Where are the electrons of Dy³⁸⁺?

Dy³⁸⁺ (nickel-like dysprosium) has 28 electrons and a fixed nucleus, with H = Σᵢ(−½∇ᵢ² − 66/rᵢ) + W (continuum, nonrelativistic, atomic units), where W sums 1/rᵢⱼ over 378 pairs. Let n count the electrons within R of the nucleus. Bound ⟨n⟩ in an exact ground state, of energy E, for R = 0.031, 0.11, 0.17 and 0.37 bohr.

Bounds are rounded outwards (lower ones down, upper ones up). The gap and percentages come from the printed numbers.

The Hartree–Fock determinant [Ar] 3d¹⁰ ¹S gives E ≤ −10770. So for any number t, a lower bound L on H + tn gives, in the ground state, t⟨n⟩ ≥ L − E ≥ L + 10770. Smearing the 28 electrons to Gaussians of width s lowers their repulsion, and their difference from a screening charge (charges q shaped like exp(−r²/a²)) has a positive Coulomb energy. Dropping that square gives Onsager's inequality W ≥ Σᵢu(rᵢ) − D, with u(r) = maxₛ[Σq erf(r/√(a² + s²))/r − 1/(√(2π)s)] and D = ΣΣqq′/√(π(a² + a′²)). That leaves independent electrons, whose lowest levels we add up. At t = 0, (q, a) = (1.6, 0.022), (5, 0.06), (9.6, 0.14), (11.8, 0.23) gives D ≤ 2182.94 (the unrounded sum of self-energies near 46.4, 166, 263, 242 and cross terms near 141, 122, 92.2, 356, 280, 475). At a few radii, with one term for each Gaussian and the smeared electron's self-energy last, adding the terms as rounded:

r | best s | u(r) | screened charge 66 − ru
0.01 | 0.015 | 65 + 90 + 77 + 58 − 27 = 263 | 63.4
0.02 | 0.017 | 55 + 87 + 76 + 58 − 23 = 253 | 60.9
0.05 | 0.027 | 30.6 + 71.7 + 73.0 + 56.6 − 14.8 = 217.1 | 55.1
0.1 | 0.042 | 16.0 + 47.3 + 64.0 + 53.7 − 9.5 = 171.5 | 48.9
0.2 | 0.071 | 8.0 + 24.9 + 44.6 + 44.8 − 5.6 = 116.7 | 42.7
0.5 | 0.20 | 3.20 + 9.99 + 19.13 + 23.12 − 1.99 = 53.45 | 39.3

Lower bounds on the filled levels of −½∇² − 66/r + u are 1s² −1929.01, 2s² −364.17, 2p⁶ −351.66, 3s² −125.93, 3p⁶ −120.22, 3d¹⁰ −109.47, so E ≥ −8764.20 − 2182.94 ≥ −10948. That gap, 178 or 1.7% of the upper bound's size, gets divided by t, so t can't be small, while a large t distorts the atom.

The term tn is a barrier of radius R for t > 0, which bounds the count from below, and a well for t < 0, which bounds it from above. The screening is refitted each time. The table has the best t tried from a round series, and, if that gives information, a smaller and a larger one.

R | t | L | count
0.031 | 500 | −10001 | ≥ 1.5
0.031 | 1000 | −9166 | ≥ 1.6
0.031 | 2000 | −7918 | ≥ 1.4
0.031 | −300 | −11572 | ≤ 2.7
0.031 | −700 | −12479 | ≤ 2.5
0.031 | −1500 | −14649 | ≤ 2.6
0.11 | 100 | −10013 | ≥ 7.5
0.11 | 200 | −9187 | ≥ 7.9
0.11 | 500 | −7590 | ≥ 6.3
0.11 | −70 | −11669 | ≤ 12.9
0.11 | −150 | −12574 | ≤ 12.1
0.11 | −300 | −14566 | ≤ 12.7
0.17 | 50 | −10238 | ≥ 10.6
0.17 | 100 | −9609 | ≥ 11.6
0.17 | 200 | −8491 | ≥ 11.3
0.17 | −50 | −11760 | ≤ 19.8
0.17 | −100 | −12675 | ≤ 19.1
0.17 | −200 | −14759 | ≤ 20.0
0.37 | 30 | −10146 | ≥ 20.8
0.37 | 70 | −9175 | ≥ 22.7
0.37 | 150 | −8026 | ≥ 18.2
0.37 | −1000 | −38840 | ≤ 28.1 (no information)

For the barrier of height 200 and radius 0.11, (q, a) = (1.7, 0.023), (3.4, 0.064), (8.9, 0.15), (14, 0.25) gives D ≤ 1860.75 and, per electron, the lower bounds 1s² −1761.80, 2s² −268.61, 2p⁶ −233.59, 3s² −109.41, 3p⁶ −102.86, 3d¹⁰ −102.78, so H + tn ≥ −7326.14 − 1860.75 ≥ −9187. Hence ⟨n⟩ ≥ (−9187 + 10770)/200 ≥ 7.9. Keeping the screening of t = 0 would give only 7.7.

For the well of depth 150 and radius 0.11, (q, a) = (1.5, 0.021), (5.8, 0.06), (9.8, 0.12), (10.8, 0.21) gives D ≤ 2479.95 and, per electron, the lower bounds 1s² −2053.73, 2p⁶ −460.09, 2s² −458.19, 3s² −133.37, 3d¹⁰ −127.96, 3p⁶ −127.06, so H + tn ≥ −10093.08 − 2479.95 ≥ −12574. Hence ⟨n⟩ ≤ (−12574 + 10770)/(−150) ≤ 12.1.

Taking the best rows, and that the count lies between 0 and 28:

R | subshells with ⟨r⟩ < R | determinant's count | certified count | enclosed charge 66 − ⟨n⟩
0.031 | 1s | 2.0 | 1.6 to 2.5 | 63.5 to 64.4
0.11 | 1s 2s 2p | 9.8 | 7.9 to 12.1 | 53.9 to 58.1
0.17 | 1s 2s 2p | 14.9 | 11.6 to 19.1 | 46.9 to 54.4
0.37 | 1s 2s 2p 3s 3p 3d | 27.0 | 22.7 to 28.0 | 38.0 to 43.3

The intervals span 45%, 43%, 50% and 20% of the determinant's counts. On average at most 5.3 electrons lie beyond 0.37 bohr.